Relaxation of a shock in a biased exclusion process with up to 3 particles a site

A particle hops from a site with a to a neighbour with b at rate u(a)v(b) times 25/26 to the right and 1/26 to the left, where u(1…3) = 1, 1, 1 and v(0…2) = 1, 2, 1. Detailed balance makes minus the generator similar to a symmetric H = Σhᵢ on the infinite chain. Bound Δ, the infimum of its positive spectrum over finite changes to the empty chain, the full chain and the kink that is empty on the left and full on the right.

All bounds are rounded outwards (lower ones down, upper ones up). The percentage width comes from the printed bounds, as does the percentage after “more than”, which is rounded up.

By occupations, minus the generator has these nonzero blocks on one bond:
01 10 (and 1 more with this spectrum): [[1,−1], [−25,25]]/26, eigenvalues 0, 1
02 11 20: [[1,−1,0], [−50,52,−2], [0,−25,25]]/26, characteristic polynomial x(676x² − 2028x + 1277), eigenvalues 0, (39 − 2√61)/26, (39 + 2√61)/26
03 12 21 30: [[1,−1,0,0], [−25,27,−2,0], [0,−50,51,−1], [0,0,−25,25]]/26, characteristic polynomial x(x − 1)(169x² − 507x + 313), eigenvalues 0, (39 − √269)/26, 1, (39 + √269)/26
13 22 31: [[2,−2,0], [−25,26,−1], [0,−50,50]]/26, eigenvalues 0, 1, 2
The largest eigenvalue of any block is at most 11/5. The slowest blocks on two bonds are
001 010 100 (and 1 more with this spectrum): [[1,−1,0], [−25,26,−1], [0,−25,25]]/26, eigenvalues 0, 21/26, 31/26
002 011 020 101 110 200: [[1,−1,0,0,0,0], [−50,53,−2,−1,0,0], [0,−25,26,0,−1,0], [0,−25,0,26,−1,0], [0,0,−50,−25,77,−2], [0,0,0,0,−25,25]]/26, characteristic polynomial x(x − 1)(676x² − 2028x + 1227)(676x² − 2704x + 1953), eigenvalues 0, (39 − 7√6)/26, (52 − √751)/26, 1, (39 + 7√6)/26, …
3 particles: eigenvalues 0, 0.771, 0.923, 0.942, 0.970, …
5 particles: eigenvalues 0, 0.900, 0.939, 0.966, 1, …
6 particles: eigenvalues 0, 0.759, 0.941, 0.957, 1.17, …
133 223 232 313 322 331: [[2,−2,0,0,0,0], [−25,27,−1,−1,0,0], [0,−25,26,0,−1,0], [0,−50,0,52,−2,0], [0,0,−25,−25,51,−1], [0,0,0,0,−50,50]]/26, eigenvalues 0, 21/26, 31/26, 21/13, 2, …

Upper bounds. A lone particle or hole has the band w(1 − (5/13)cos k), with w = 1, so Δ ≤ 8/13. A kink's sector has exactly one zero mode, so by min–max the second level of any truncation is at least Δ. The configurations …0033…, …001233…, …0010233…, …002133…, …0013233… give [[1,−1,0,0,0], [−25,29,−1,−2,−1], [0,−25,28,0,0], [0,−50,0,54,0], [0,−25,0,0,29]]/26, whose lowest level is about 0.000571 and whose second is at most 0.799. A droplet, a few particles in the empty chain or holes in the full one, has no zero mode, so its first level counts. It is taken up to translation, at k = 0. Keeping more and more configurations:
sector of | configurations kept | Δ ≤ | seconds, including any abandoned larger truncations
…0033… | 5, 22, 198 | 0.799, 0.647, 0.6179 | 0.8
…00133… | 7, 27, 232 | 0.848, 0.704, 0.642 | 0.6
…00233… | 7, 27, 232 | 0.855, 0.705, 0.642 | 0.6
…00200… | 3, 5, 9, 15, 31 | 0.854, 0.853, 0.853, 0.853, 0.853 | 0.04
…00300… | 6, 15, 45, 120, 496 | 0.926, 0.926, 0.926, 0.926, 0.926 | 0.9
…003100… | 10, 31, 122, 441 | 0.982, 0.944, 0.944, 0.944 | 1
…33133… | 3, 5, 9, 15, 31 | 1.34, 1.27, 1.25, 1.24, 1.24 | 0.04
…33033… | 6, 15, 45, 120, 496 | 0.953, 0.953, 0.953, 0.953, 0.953 | 0.8
…330233… | 10, 31, 122, 441 | 0.960, 0.959, 0.959, 0.959 | 0.9

Lower bounds. Let εₘ be the least nonzero level of m consecutive terms with open ends. Terms more than 1 apart commute, so their products are ≥ 0, and ‖h‖ ≤ 11/5. Squaring the block and adding its translates, as Knabe did, then gives Δ ≥ (mεₘ − 11/5)/(m − 1). Gosset and Mozgunov's weights j(m + 1 − j) on the terms give (35/32)(ε₅ − 11/35) at m = 5. More flexibly, a semidefinite program makes Σᵢⱼhᵢhⱼ/(m − |i − j|) − γΣhᵢ/m + Y⊗1 − 1⊗Y ≥ 0 on the block, where Y acts on the excited states of m − 1 terms, within each class of strings that they connect. Over all translates Y cancels and only distant products are missing, so H² ≥ γH and Δ ≥ γ.
m | largest matrix | εₘ ≥ | particles in it | Knabe | Gosset–Mozgunov | unknowns in Y | γ | seconds
2 | 12 | 0.7588 | 6 | none | none | 14 | 0.6117 | 0.04
3 | 44 | 0.6981 | 6 | none | 0.0529 | 258 | 0.6132 | 0.2
4 | 155 | 0.6669 | 9 | 0.155 | 0.270 | 3918 | 0.6132 | 17
5 | 580 | 0.6500 | 9 | 21/80 | 0.367 | – | not run | 1

What mattered at m = 3. Each version of that inequality is limited by a worst block state (uncertified), whose products at distance 0, 1, … add up to about the best γ, in units of its energy. With Y = 0 it has 32, 47, 21% of its energy on successive terms, whereas Y forces equal shares.
version | % of its energy in the leading parts of h, by particles n on the bond | products by distance | γ
Y = 0 | n = 5: 64, n = 3: 32, n = 4: 4 | 0.972, −0.401, ≈0 | 0.570
no products beyond distance 1 | n = 5: 45, n = 1: 39, n = 3: 15, n = 4: 1, the rest: <1 | 0.988, −0.376 | 0.6118
full | n = 5: 47, n = 1: 40, n = 3: 12, n = 4: 1, the rest: <1 | 0.990, −0.377, 0.0002 | 0.6132

So 0.6132 ≤ Δ ≤ 8/13, a width of 0.36% of the upper bound. No kink or droplet has a positive level more than 0.36% below the lower of the lone particle's and hole's bands.